Cutting planes from counting electrons and coupling spins: 3 electrons in 5 orbitals of Si₃⁺ as a chain with spacing 2.30 Å and an angle of 110°

Si₃⁺, as a chain with spacing 2.30 Å and an angle of 110°. It lies in the yz plane. We keep 3 electrons in 5 localized ROHF/6-31G orbitals of the doublet, and freeze the other 38. Filled in the mean field: 1 = s(Si1). Half filled: 2 = πx(Si1–Si2–Si3). Empty: 3 = π*(Si1–Si2), 4 = πx*(Si1–Si2), 5 = πx*(Si2–Si3).

H = Σ h_pq E_pq + ½ Σ (pq|rs)(E_pq E_rs − δ_qr E_ps), where E_pq = a_p†a_q + b_p†b_q, and a and b annihilate up and down electrons. Our bounds are for this finite model, defined by these rounded integrals, with h_pq = h_qp, (pq|rs) = (qp|rs) = (rs|pq) and all others zero. All energies are in millihartree.
h11 = −1338, h22 = −893, h33 = −1008, h44 = −972, h55 = −633, h13 = 1, h24 = −127, h25 = −56, h45 = −55
(11|11) = 442, (11|22) = 202, (11|33) = 340, (11|44) = 340, (11|55) = 138, (22|22) = 272, (22|33) = 218, (22|44) = 235, (22|55) = 235, (33|33) = 321, (33|44) = 289, (33|55) = 164, (44|44) = 322, (44|55) = 166, (55|55) = 322
(12|12) = 12, (13|13) = 66, (14|14) = 65, (15|15) = 1, (23|23) = 6, (24|24) = 53, (25|25) = 53, (34|34) = 16, (35|35) = 2, (45|45) = 10
(11|13) = −2, (11|24) = 77, (11|25) = 29, (11|45) = 12, (22|13) = 1, (22|24) = −31, (22|25) = 31, (22|45) = −17, (33|13) = −1, (33|24) = 38, (33|25) = 31, (33|45) = 1, (44|24) = 46, (44|25) = 39, (44|45) = 1, (55|13) = 7, (55|24) = −39, (55|25) = −46, (55|45) = 1
(12|14) = 27, (12|15) = 3, (13|25) = −6, (13|45) = 1, (14|15) = 6, (23|34) = 5, (23|35) = 2, (24|25) = −4, (24|45) = 17, (25|45) = −17

How far can a lower bound on the energy E of the lowest doublet be raised by linear inequalities that can be derived by hand, with no new matrix conditions? The variational 2-RDM (two-electron reduced density matrix) lower bound, or bootstrap, is a semidefinite program. Its unknowns are the one- and two-body moments (expectation values), and it minimizes ⟨H⟩ under conditions that the true state meets. The moments that it finds, the minimizer, need not be those of any state. They can be taken real, and averaged over spin rotations and the changes of orbitals' signs that leave H unchanged. For an open shell, averaging over rotations makes the program smaller but the bound weaker. We start with the sum rules ⟨N⟩ = 3, ⟨E_pq N⟩ = 3⟨E_pq⟩ and ⟨S²⟩ = ¾, and with ⟨O†O⟩ ≥ 0 for every O that removes two electrons (the P condition), adds two (Q) or moves one (G). At each step we try several further conditions, and keep the cheapest that gains at least nine tenths as much as the best.

For orbital 1, say, α1 = a1†a1, β1 = b1†b1, n1 = E11, m1 = 2 − n1, q1 = n1 − 1, S1 is its spin, and z1, s1 and d1 project on zero, single and double occupation. A configuration lists the number of electrons in each orbital. The upper bound comes from a truncated configuration-interaction (CI) trial state, here CI in the configurations 21000, 01020, 01200, 02010, 01011 and 20010, at −2751.031. Its main configurations, with their weights rounded down, are 21000 97.2%, 01020 1.1%, 01200 1.1%, 02010 0.31%, 20010 0.05%, 01011 0.04%. We build several such states with the help of full CI, which is affordable here, and pick one with a small error. Full CI also guides the search, by showing how much is left to gain. Numbers are computed in floating point unless they are called proved. Proved bounds are rounded outwards. Unproved energies and gains can be off by 1 in their last digit, as we round them so that they add up. Working uses the printed numbers, an expectation value given without working uses the unrounded moments, and a 0 may be a small number rounded.

Step 1. P, Q and G give −2752.168, which leaves a gap of 1.137. We show a few of the moments, rounded, in units of 10⁻⁴. We mostly pick ones that differ a lot from the trial state's, or that a test below depends on.
moment | meaning | trial state | minimizer
d3 | π*(Si1–Si2) doubly occupied | 113 | 152
d4 | πx*(Si1–Si2) doubly occupied | 119 | 154
s2 | πx(Si1–Si2–Si3) singly occupied | 9963 | 9845
z1 | s(Si1) empty | 268 | 297
S1·S2 | spin correlation of s(Si1) and πx(Si1–Si2–Si3) | 0 | 106
S2·S4 | spin correlation of πx(Si1–Si2–Si3) and πx*(Si1–Si2) | 0 | −47
E42 | an electron from πx(Si1–Si2–Si3) to πx*(Si1–Si2) | −165 | −56
Against the trial state, the minimizer changes the terms of H that move no electrons by +3.39. Among the others, it saves most on moving an electron from πx(Si1–Si2–Si3) to πx*(Si1–Si2) (−1.64), then a pair from s(Si1) to π*(Si1–Si2) (−1.13), then a pair from s(Si1) to πx*(Si1–Si2) (−0.54).

To find the numbered tests, we scan thousands of simple inequalities at the minimizer, and pick a few that it breaks, favouring short ones with a large estimated gain.

(1) The spin of πx*(Si1–Si2) can't pair fully with πx(Si1–Si2–Si3) and πx*(Si2–Si3) at once. They have spin j ≤ 1, and its product with a spin ½ is at least −(j + 1)/2. So S4·(S2 + S5) ≥ −s4.
⟨s4 + S2·S4 + S4·S5⟩ = 15 + (−47) + (−8) = −40, which is impossible. The trial state gives 38. Mixing in 40/78 ≈ 51% of the trial state would repair it, so alone it can close at most that much of the gap.

(2) The spin of πx(Si1–Si2–Si3) can couple to s(Si1) only while that holds one electron, and S1·S2 is −¾ in a singlet and ¼ in a triplet. So S1·S2 ≤ ¼ s1.
⟨¼ s1 − S1·S2⟩ = ¼(15) − 106 ≈ −102, which is impossible. The trial state gives 0.

(3) Let T = S2 + S3 + S4, the spin of πx(Si1–Si2–Si3), π*(Si1–Si2) and πx*(Si1–Si2), and X = s2 − s3 − s4. If just 2 is singly occupied, X = 1 and a spin is left over, so T² ≥ ¾. Otherwise X ≤ 0. So T² ≥ ¾X.
⟨T² − ¾X⟩ = ⟨(3/2) s3 + (3/2) s4 + 2 S2·S3 + 2 S2·S4 + 2 S3·S4⟩ = (3/2)(0) + (3/2)(15) + 2(−5) + 2(−47) + 2(0) = −81.5, which is impossible. The trial state gives 62. So alone it can close at most 81.5/143.5 ≈ 57% of the gap.

A condition's cost is its number of Lagrange multipliers: one for an equation or inequality, and r(r + 1)/2 for each spin block with r rows, which makes 1000 for P, Q and G. Its gain is the rise in the bound when we add it and solve again.
condition | cost | gain
(1) alone | 1 | 0.053
(2) alone | 1 | 0.202
(3) alone | 1 | 0.065
(2) for every choice of orbitals | 20 | 0.204
(1) for every choice of orbitals | 30 | 0.070
(3) for every choice of orbitals | 30 | 0.065
We keep (2) alone, and the gap falls to 0.935.

Step 2.
moment | meaning | trial state | minimizer
q2 | excess electrons in πx(Si1–Si2–Si3) | 26 | −38
m1q2 | holes in s(Si1) times excess electrons in πx(Si1–Si2–Si3) | 63 | −69
S1·S2 | spin correlation of s(Si1) and πx(Si1–Si2–Si3) | 0 | 6
S2·S4 | spin correlation of πx(Si1–Si2–Si3) and πx*(Si1–Si2) | 0 | 13
E31² | a pair from s(Si1) to π*(Si1–Si2) | −2098 | −2231

(4) While πx(Si1–Si2–Si3) holds one electron, the other orbitals have spin 0 or 1, to make ½ in all. Then S2·S = ½(S² + S2² − (S − S2)²) is ¾ or −¼. So S2·S ≤ ¾ s2.
⟨S2·S⟩ = ⟨¾ s2 + S1·S2 + S2·S3 + S2·S4 + S2·S5⟩ = ¾(9910) + 6 + (−1) + 13 + 1 = 7451.5
⟨¾ s2 − S2·S⟩ = ¾(9910) − 7451.5 = −19, which is impossible. The trial state gives 0.

A triangle inequality says that the probabilities of an occupation pattern on three spin orbitals and of its opposite have a nonnegative sum.
condition | cost | gain
(4) alone | 1 | 0.031
(3) alone | 1 | 0.000
(4) for every choice of orbitals | 5 | 0.040
(1) for every choice of orbitals | 30 | 0.000
all triangle inequalities | 240 | 0.000
The last addition has cut the gain of (3) from 0.065 to 0.000. We keep (4) for every choice of orbitals, and the gap falls to 0.895.

Step 3.
moment | meaning | trial state | minimizer
d3 | π*(Si1–Si2) doubly occupied | 113 | 143
q2 | excess electrons in πx(Si1–Si2–Si3) | 26 | −28
m1q2 | holes in s(Si1) times excess electrons in πx(Si1–Si2–Si3) | 63 | −48
S2·S4 | spin correlation of πx(Si1–Si2–Si3) and πx*(Si1–Si2) | 0 | 7
E31² | a pair from s(Si1) to π*(Si1–Si2) | −2098 | −2222

(5) While π*(Si1–Si2) holds one electron, the other orbitals have spin 0 or 1, to make ½ in all. Then S3·S = ½(S² + S3² − (S − S3)²) is ¾ or −¼. So S3·S ≥ −¼ s3.
⟨S3·S⟩ = ⟨¾ s3 + S1·S3 + S2·S3 + S3·S4 + S3·S5⟩ = ¾(0) + 1 + (−10) + 2 + 1 = −6
⟨¼ s3 + S3·S⟩ = ¼(0) + (−6) = −6, which is impossible. The trial state gives 0.

(6) Let T = S2 + S3, the spin of πx(Si1–Si2–Si3) and π*(Si1–Si2), and R = S − T. They must couple to spin ½, so T·S = ½(S² + T² − R²) is 0 if T² = 0, and otherwise has these ranges: T² = ¾, −¼ to ¾; T² = 2, −½ to 1. So T² − T·S ≥ 0.
⟨T·R⟩ = ⟨S1·S2 + S2·S4 + S2·S5 + S1·S3 + S3·S4 + S3·S5⟩ = 2 + 7 + 1 + 1 + 2 + 1 = 14
With T·S = T² + T·R, ⟨T² − T·S⟩ = ⟨−T·R⟩ = −14, which is impossible. The trial state gives 0.

(7) X = α2 + α3 − β3 takes integer values, so X(X − 1) ≥ 0.
⟨½X(X − 1)⟩ = ⟨β3 + α2α3 − α2β3 − α3β3⟩ = 143 + 50 − 57 − 143 = −7, which is impossible. The trial state gives 0.

condition | cost | gain
(5) alone | 1 | 0.007
(6) alone | 1 | 0.012
(7) alone | 1 | 0.012
(3) alone | 1 | 0.000
(5) for every choice of orbitals | 5 | 0.007
(6) for every choice of orbitals | 10 | 0.012
(7) for every choice of orbitals | 20 | 0.012
all triangle inequalities | 240 | 0.012
The last addition has raised the gain of all triangle inequalities from 0.000 to 0.012. We keep (6) alone, and the gap falls to 0.883.

One more scan finds no promising inequality that differs much from the earlier tests, so we stop.

Erdahl's T1 condition is ⟨O†O + OO†⟩ ≥ 0 for any sum O of products of three annihilators. The three-body terms cancel. T2 is like T1, but for products of a creator followed by two annihilators. T2′ extends T2 by letting each of its two squares add its own single annihilators, on any of the same orbitals, to O.
These three additions cost 7, and close 22% of the gap. Leaving out each addition in turn would lose 0.000, 0.035 and 0.012. So (2) could now be dropped. For comparison, P, Q and G would leave 0.417 with all of T1 at a cost of 875, or 0.260 with all of T2′ at a cost of 10455. On top of all of T2′, our inequalities would add next to nothing.

For the member of the multiplet with Sz = S, which S₊ annihilates, instead of the average over rotations, P, Q and G alone would cost 2795 and leave an energy gap of 0.371.

For the conditions that we kept, the Lagrange multipliers write H as a constant plus terms with nonnegative expectation values (a sum-of-squares certificate, too long to print). Rounding them and the trial state, checking in exact arithmetic and rounding the result outwards proves −2751.914 ≤ E ≤ −2751.030.
Evaluating the certificate in the trial state shows where the remaining gap is, rounded so as to add up: 0.407 in P, 0.284 in Q and 0.192 in G. The other conditions have under 0.001 each. Full CI gives −2751.291, so 0.260 of the gap is the trial state's own error.